Bounds on the pair-binding energy of a six-site cluster with eight bonds in the attractive Hubbard model

The six sites have one orbital each, and the eight bonds are 1–2–3–4–5, 1–3, 1–4, 1–6 and 2–4. The Hamiltonian is H = −t Σ hᵢⱼ + U Σ nᵢ↑nᵢ↓, where hᵢⱼ = Σσ (c†ᵢσ cⱼσ + h.c.) hops along a bond. Here t = −1 and U = −3, so energies are in units of |t|.

E(N) is the lowest energy of this finite lattice model with N electrons and any spin. We bound Δ = E(8) + E(6) − 2E(7).

Bounds are rounded outwards (lower ones down, upper ones up). Differences and percentages come from the printed numbers.

The one-electron levels are −1.6180, −1.3914, −1, 0.2271, 0.6180 and 3.1642, so seven free electrons leave an open shell, with one in the orbital at 0.2271. Site by site, the frontier orbital is (0.14, −0.35, −0.35, 0.14, 0.60, 0.60) at 0.2271.

energy | N = 6 | N = 7 | N = 8 | second difference
free electrons | −8.0188 | −7.7917 | −7.5646 | 0.0000
least interaction energy | −9 | −9 | −12 | −3
best determinant found (upper bounds) | −13.657 | −14.187 | −16.369 | −1.652
numerical eigenvector (upper bounds) | −14.003 | −14.639 | −16.729 | −1.454

The numerical eigenvectors have spins 0, 1/2 and 0. To prove Δ < 0, a lower bound on E(7) must exceed the mean of its neighbours' upper bounds, −15.366. For each N we minimize ⟨H⟩ over moments for which ⟨A†B⟩ is a positive semidefinite matrix and ⟨A†(Σnᵢ − N)⟩ = 0, averaging over the four permutations of the sites that preserve H, and verify the dual solution in interval arithmetic. For N = 7 every multiplet has a member with total Sᶻ = ½, so that is fixed too. At odd N, operators that lead to an impossible sector are set to annihilate the state. Rung 0 draws A and B from 1, cᵢσ, nᵢ, nᵢ↑nᵢ↓, cᵢ↑cᵢ↓ and the spins Sᵢ, and each later rung adds a family, all together with adjoints, spin-rotated images and i ↔ j.

rung | added | most moments | seconds | E(6) ≥ | E(7) ≥ | E(8) ≥ | Δ ≥ | Δ ≤
0 | – | 91 | 0.1 | −17.019 | −16.792 | −19.565 | −7.306 | 2.852
1 | nᵢ↓cᵢ↑ on the 6 sites | 127 | 0.1 | −14.242 | −15.004 | −17.052 | −2.016 | −0.724
2 | c†ⱼ↓cᵢ↑cᵢ↓ on the 8 bonds | 255 | 0.2 | −14.136 | −14.779 | −16.955 | −1.813 | −1.174
3 | nᵢcⱼ↑ on the 8 bonds | 403 | 0.4 | −14.018 | −14.703 | −16.794 | −1.534 | −1.326
4 | c†ᵢσ cⱼσ′ and cᵢσ cⱼσ′ on the 8 bonds | 523 | 0.5 | −14.017 | −14.686 | −16.786 | −1.525 | −1.360
5 | c†ₖ↓cᵢ↑cᵢ↓ on the 6 pairs i, k two bonds apart | 677 | 0.9 | −14.011 | −14.679 | −16.755 | −1.488 | −1.374
6 | nᵢcₖ↑ on the 6 pairs i, k two bonds apart | 786 | 1.6 | −14.008 | −14.665 | −16.747 | −1.477 | −1.402
7 | Sᶻᵢcⱼ↑ + S⁻ᵢcⱼ↓ on the 8 bonds | 1063 | 3.3 | −14.006 | −14.649 | −16.737 | −1.465 | −1.434

Rung 1 is the first to prove Δ < 0, so no chemical potential makes N = 7 the ground state. Moving one electron between two separate copies that hold 7 each lowers their total energy by 1.434 to 1.465. Rung 3 shows that the determinants' −1.652 is too low. The last brackets on the three energies are 0.003, 0.010 and 0.008 wide, which makes that on Δ 0.031 wide, or 2.1% of the trial states' |Δ|.

Rung 7 gives these bounds when it is told less about the sector. With only the mean number fixed, it admits an equal mixture of 6 and 8 electrons, so no list of operators could prove Δ < 0.

rung 7 with | E(6) ≥ | E(7) ≥ | E(8) ≥ | Δ ≥ | Δ ≤
no condition on Sᶻ | −14.006 | −15.364 | −16.737 | −1.465 | −0.004
only ⟨Σnᵢ⟩ = N | −14.006 | −15.385 | −16.738 | −1.466 | 0.038

These are some of the last rung's uncertified moments, with the symmetry-averaged trial states' in brackets.

moment | N = 6 | N = 7 | N = 8
⟨n₁⟩ | 1.366 (1.368) | 1.207 (1.208) | 1.317 (1.319)
⟨n₂⟩ | 1.391 (1.392) | 1.496 (1.499) | 1.544 (1.545)
⟨n₅⟩ | 0.243 (0.240) | 0.798 (0.793) | 1.139 (1.136)
Σ⟨nᵢ↑nᵢ↓⟩ | 2.242 (2.240) | 2.495 (2.487) | 3.303 (3.299)

Around other electron numbers, rung 7 gives:

N | E(N) ≥ | E(N) ≤ | Δ ≥ | trial Δ | Δ ≤
3 | −6.567 | −6.565 | – | – | –
4 | −9.618 | −9.613 | 1.631 | 1.637 | 1.647
5 | −11.028 | −11.024 | −1.576 | −1.568 | −1.560
6 | −14.006 | −14.003 | 2.329 | 2.343 | 2.349
7 | −14.649 | −14.639 | −1.465 | −1.454 | −1.434
8 | −16.737 | −16.729 | 1.559 | 1.570 | 1.586
9 | −17.250 | −17.249 | −1.494 | −1.485 | −1.483
10 | −19.255 | −19.254 | – | – | –